Ground-state phase diagram of the 4-state Potts model on the close-packed bilayer

The infinite close-packed bilayer consists of the integer points (x, y, z) with z = 0 or 1 and x − y ≡ z mod 3, with metric R² = x² + xy + y² + 2z². Each site has one of 4 colours s, and H = Σ J δ(sᵢ, sⱼ), counting each pair once, with couplings labelled by symmetry class.

class | R² | example | pairs per site
1 | 3 | (0,0,0) to (1,1,0), Δz = 0 | 3
1′ | 3 | (0,0,0) to (1,0,1), Δz = ±1 | 3/2
2 | 6 | (0,0,0) to (0,2,1) | 3/2

Bound the ground-state energy per site, E₀, for all real J₁, J₁′ and J₂.

With spatial averages P = ⟨δ(sᵢ, sⱼ)⟩, the energy per site is E = 3J₁P₁ + (3/2)J₁′P₁′ + (3/2)J₂P₂. An inequality that holds in every state of a small cluster can be averaged over all the cluster's symmetry images. That makes it a linear constraint on these moments in any configuration, periodic or not. Below, a, b, c, … are the values on a cluster's sites, in order, and brackets give the classes of their pairs.

On the right triangle a (0,0,0), b (1,1,0), c (0,2,1) [ab in class 1; bc in 1′; ac in 2], weights 1, −1, 1 give ⟨Σ N²⟩ = 3 − 2P₁ − 2P₁′ + 2P₂ ≥ 1, or L₁ = 1 − P₁ − P₁′ + P₂ ≥ 0. Here N is the total weight of the sites of one colour, and 4 integers with a given sum have the least Σ N² when as equal as possible.
On the sites of L₁, weights −1, 1, 1 give ⟨Σ N²⟩ = 3 − 2P₁ + 2P₁′ − 2P₂ ≥ 1, or L₂ = 1 − P₁ + P₁′ − P₂ ≥ 0.
On the equilateral triangle a (0,0,0), b (1,1,0), c (1,0,1) [ab in 1; ac, bc in 1′], weights 1, 1, −1 give ⟨Σ N²⟩ = 3 + 2P₁ − 4P₁′ ≥ 1, or L₃ = 1 + P₁ − 2P₁′ ≥ 0.
On the regular tetrahedron a (2,−1,0), b (0,0,0), c (1,1,0), d (1,0,1) [ab, ac, bc in 1; ad, bd, cd in 1′], weights 1, 1, 1, −1 give ⟨Σ N²⟩ = 4 + 6P₁ − 6P₁′ ≥ 1+1, or L₄ = 1 + 3P₁ − 3P₁′ ≥ 0.
On a (0,0,0), b (1,1,0), c (−1,2,0), d (1,0,1), e (0,2,1) [ab, ac, bc, de in 1; ad, bd, be, ce in 1′; ae, cd in 2], weights 1, 1, 1, −1, −1 give ⟨Σ N²⟩ = 5 + 8P₁ − 8P₁′ − 4P₂ ≥ 1, or L₅ = 1 + 2P₁ − 2P₁′ − P₂ ≥ 0.
On the regular octahedron a (0,0,0), b (1,1,0), c (−1,2,0), d (1,0,1), e (−1,1,1), f (0,2,1) [ab, ac, bc, de, df, ef in 1; ad, ae, bd, bf, ce, cf in 1′; af, be, cd in 2], unit weights give ⟨Σ N²⟩ = 6 + 12P₁ + 12P₁′ + 6P₂ ≥ 4+4+1+1, or L₆ = −2 + 6P₁ + 6P₁′ + 3P₂ ≥ 0.

These, with the obvious P₁ ≥ 0, P₁′ ≥ 0 and P₂ ≥ 0, enclose a polytope with 9 vertices. As E is linear, its least value at a vertex bounds E₀ from below.

vertex | k with Lₖ = 0 | P₁ | P₁′ | P₂ | E
I | 1, 2, 3, 5 | 1 | 1 | 1 | (6J₁ + 3J₁′ + 3J₂)/2
II | 1, 2 | 1 | 0 | 0 | 3J₁
III | 1, 3, 4 | 1/3 | 2/3 | 0 | J₁ + J₁′
IV | 6 | 1/3 | 0 | 0 | J₁
V | 4, 5 | 0 | 1/3 | 1/3 | (J₁′ + J₂)/2
VI | 3, 4, 5 | 1/3 | 2/3 | 1/3 | (2J₁ + 2J₁′ + J₂)/2
VII | 4, 6 | 0 | 1/3 | 0 | J₁′/2
VIII | 2, 5 | 0 | 0 | 1 | 3J₂/2
IX | 6 | 0 | 0 | 2/3 | J₂

Periodic structures realize these:
I: colour 1 everywhere.
II: colour 1 where z ≡ 1 mod 2; otherwise colour 2 (2-site cell).
III: colour 1 where x + y + z ≡ 0 mod 2; otherwise colour 2 (4-site cell).
IV: colour 1 where x − y ≡ 1 mod 6; colour 2 for 4; colour 3 for 0; otherwise colour 4 (4-site cell).
V: colour 1 where y ≡ 0 mod 3; colour 2 for 1; otherwise colour 3 (6-site cell).
VI: colour 1 where y ≡ 0, 1 mod 4; otherwise colour 2 (8-site cell).
VII: colour 1 at (0,0,0), (1,0,1); colour 2 at (0,3,0), (1,3,1); colour 3 at (1,1,0), (2,1,1); otherwise colour 4, with periods (2,2,0), (−2,4,0) (8-site cell).
VIII: colour 1 at (0,0,0), (0,2,1); colour 2 at (3,0,0), (1,0,1); colour 3 at (0,3,0), (2,1,1); otherwise colour 4, with periods (2,2,0), (−2,4,0) (8-site cell).
IX: colour 1 where y + 2z ≡ 0 mod 4; colour 2 for 3; colour 3 for 1; otherwise colour 4 (8-site cell).

As all 9 are realized, the bound is always exact. A realized vertex is a ground state wherever no adjacent vertex (in brackets) is lower, for example:
III: 4J₁ + J₁′ + 3J₂ ≥ 0 (I), 2J₁ ≥ J₁′ (II), J₂ ≥ 0 (VI), 2J₁ + J₁′ ≤ 0 (VII).
IV: J₁ ≥ 0 (II), J₁′ ≥ 2J₁ (VII), J₂ ≥ J₁ (IX).
V: 2J₁ + J₁′ ≥ 0 (VI), J₂ ≤ 0 (VII), 2J₂ ≥ J₁′ (VIII).
VI: 4J₁ + J₁′ + 2J₂ ≥ 0 (I), J₂ ≤ 0 (III), 2J₁ + J₁′ ≤ 0 (V).
VII: 2J₁ + J₁′ ≥ 0 (III), 2J₁ ≥ J₁′ (IV), J₂ ≥ 0 (V), 2J₂ ≥ J₁′ (IX).
VIII: 2J₁ + J₁′ ≥ 0 (I), 2J₁ ≥ J₂ (II), J₁′ ≥ 2J₂ (V), J₂ ≤ 0 (IX).
IX: J₁ ≥ J₂ (IV), J₁′ ≥ 2J₂ (VII), J₂ ≥ 0 (VIII).

The last table starts from the box in which each moment has its own range, and admits the Lₖ by cluster size. It counts the region's vertices and those that a structure realizes. The searches whose results were kept took 0.01 s, with candidate clusters and inequalities already listed.

inequalities | vertices | realized | relative volume
none | 8 | 3 | 2.70
up to 3 sites | 7 | 4 | 1.28
up to 4 sites | 8 | 5 | 1.20
up to 5 sites | 8 | 7 | 1.03
up to 6 sites | 9 | 9 | 1.00